TM gap above band 3 of a hexagonal photonic crystal of round rods, with plane group p3

Light in the plane of an infinite crystal obeys −∇²E = (2πν)² εE, for the field perpendicular to the plane, where ν is 1 over the vacuum wavelength. The cell is spanned by two unit vectors 120° apart. With centres in fractional coordinates, ε = 12 in discs of radius 0.07 centred at (0, 2/3), (1/3, 1/3) and (2/3, 0); ε = 12 in discs of radius 0.1 centred at (0.4, 0.05), (0.65, 0.6) and (0.95, 0.35); and ε = 2 elsewhere. Bound max ν₃(k) and min ν₄(k) over the Brillouin zone.

Bounds, including that on |k|, are rounded outwards (lower ones down, upper ones up). So are the percentages that bound gap/midgap, which come from the printed bounds on ν.

Wave vectors are listed in the reciprocal basis, so exp(2πi G·r) is periodic for integers G = (h, j), and |G|² = (4/3)[h² + hj + j²]. The discs fill f = 3×π×0.07²/(√3/2) ≈ 0.05333 and 3×π×0.1²/(√3/2) ≈ 0.10883 of the cell. So ε has mean 3.622 and Fourier coefficients 10 × Σ f F S, where F = 2J₁(x)/x at x = 2π|G| × radius, and S is the mean of exp(−2πi G·r) over the centres. These are the first few, with each entry calculated from unrounded values:

G | G² | x | F | S | coefficient
(1, 0) | 4/3 | 0.51, 0.73 | 0.968, 0.936 | 0, −0.149 + 0.177i | −0.151 + 0.180i
(1, 1) | 4 | 0.88, 1.26 | 0.906, 0.815 | −0.5 + 0.866i, −0.420 − 0.753i | −0.614 − 0.250i
(2, 0) | 16/3 | 1.02, 1.45 | 0.876, 0.759 | 0, 0.270 + 0.196i | 0.223 + 0.162i
(1, 2) | 28/3 | 1.34, 1.92 | 0.791, 0.605 | 0, −0.333 + 0.539i | −0.219 + 0.355i
(2, 1) | 28/3 | 1.34, 1.92 | 0.791, 0.605 | 0, 0.466 + 0.132i | 0.307 + 0.087i
(3, 0) | 12 | 1.52, 2.18 | 0.737, 0.514 | 1, 0.616 + 0.056i | 0.737 + 0.031i
(2, 2) | 16 | 1.76, 2.51 | 0.660, 0.393 | −0.5 − 0.866i, −0.333 + 0.392i | −0.318 − 0.137i

Write [g] for a function's matrix in the kept plane waves. Ritz's method, with [ε], gives upper bounds. By Cauchy–Schwarz, multiplication by a positive g is at least the operator that is [1/g]⁻¹ on those waves and 0 on the rest. Apply that to g = c − ε, with a constant c > 12. The omitted waves then decouple and see ε = c. So replacing [ε] by c − [1/g]⁻¹ gives lower bounds, so long as each omitted wave has |k + G|² ≥ cν².

Symmetry and time reversal leave 1/6 of the zone, a triangle with corners Γ = (0, 0), K′ = (2/3, −1/3) and K = (1/3, 1/3). There |k| ≤ 0.667, so c = (least omitted |G| − 0.667)²/0.65², rounded down, serves up to ν = 0.65. Where a coarse search puts the edges:

waves | next G² | c | ν₃ at Γ | ν₄ at M = (1/2, 0) | time
13 | 16/3 | 6.38 | ≤ 0.517, no lower bound | ≤ 0.577, no lower bound | 4 ms
43 | 52/3 | 28.9 | [0.476, 0.495] | [0.528, 0.557] | 11 ms
121 | 48 | 92.7 | [0.4893, 0.4917] | [0.5471, 0.5496] | 41 ms
349 | 388/3 | 271 | [0.49097, 0.49141] | [0.54872, 0.54928] | 0.7 s

With 349 waves, the symmetry points and corners have:

k | vacuum ν² | ν₃ | ν₄
Γ | 0, 4/3 (×6) | [0.490, 0.492] | [0.576, 0.578]
M = (1/2, 0) | 1/3 (×2), 1 (×2) | [0.455, 0.457] | [0.548, 0.550]
K′ | 4/9 (×3), 16/9 (×3) | [0.352, 0.354] | [0.610, 0.611]

The quadratic form is convex in k. So on a triangle, the top Ritz value in the centre's three lowest states is greatest at a corner, and bounds ν₃ from above. Five triangles give ν₃ ≤ 0.5225:

corners | its ν there
Γ, (1/3, −1/6), (1/6, 1/6) | 0.5225, 0.4783, 0.4783
(1/6, 1/6), (1/3, −1/6), (1/3, 1/12) | 0.4615, 0.4947, 0.4545
(1/6, 1/6), (1/3, 1/12), K | 0.4461, 0.4550, 0.3580
(1/3, −1/6), (1/2, 0), K | 0.5172, 0.4623, 0.4113
(1/3, −1/6), K′, (1/2, 0) | 0.4479, 0.3599, 0.4820

For ν₄, take the lower-bound form, replace it by its tangent in k at the centre, and add a large penalty, of rank three, on its own three lowest states there. The least eigenvalue is then at most ν₄², and concave in k, so it's least at a corner. Five triangles give ν₄ ≥ 0.5216, as the worst cell keeps the better bound that the same test gave on a larger cell, from which it was cut:

corners | its ν there | bound kept from a larger cell
Γ, (1/3, −1/6), K | 0.5379, 0.5241, 0.5461 | –
(1/3, −1/6), (1/2, −1/4), (1/2, 0) | 0.5743, 0.5912, 0.5238 | –
(1/3, −1/6), (1/2, 0), (1/3, 1/12) | 0.5611, 0.5420, 0.5414 | –
(1/3, 1/12), (1/2, 0), K | 0.5576, 0.5281, 0.6001 | –
(1/2, −1/4), K′, (1/2, 0) | 0.5925, 0.6056, 0.5184 | 0.5216 on (1/3, −1/6), K′, (1/2, 0)

Now bisect the worst cell repeatedly, each half keeping its parent's bound if that is better.

triangles | max ν₃ ≤ | min ν₄ ≥ | gap/midgap ≥ | time
1 + 1 | 0.5602 | 0.5105 | not proved | 0.3 s
5 + 5 | 0.5225 | 0.5216 | not proved | 1.7 s
20 + 20 | 0.4916 | 0.5414 | 9.6% | 6.4 s
80 + 80 | 0.4915 | 0.5486 | 10.9% | 24 s

So 0.4915 < ν < 0.5486 has no TM mode. Conversely ν₃ ≥ 0.49097 at Γ and ν₄ ≤ 0.54928 at M = (1/2, 0), which encloses both edges and limits the ratio to 11.3%. Before rounding, the cutoff's uncertainty in those two levels makes up nearly all of the enclosures' combined width. Those two Ritz states hold 81% and 57% of their electric energy where ε = 12.

TE modes fill this gap: band 3 runs from below 0.423 at K′ to above 0.649 at Γ.

With 151 waves and other sizes:

radius | max ν₃ | min ν₄
0.055, 0.085 | [0.530, 0.534] | [0.592, 0.597]
0.065, 0.095 | [0.501, 0.505] | [0.561, 0.565]
0.075, 0.105 | [0.476, 0.480] | [0.531, 0.535]
0.085, 0.115 | [0.454, 0.458] | [0.503, 0.507]

Raising ε anywhere lowers every frequency, so 0.505 < ν < 0.531 stays free of TM modes even if each radius errs independently by up to 0.005.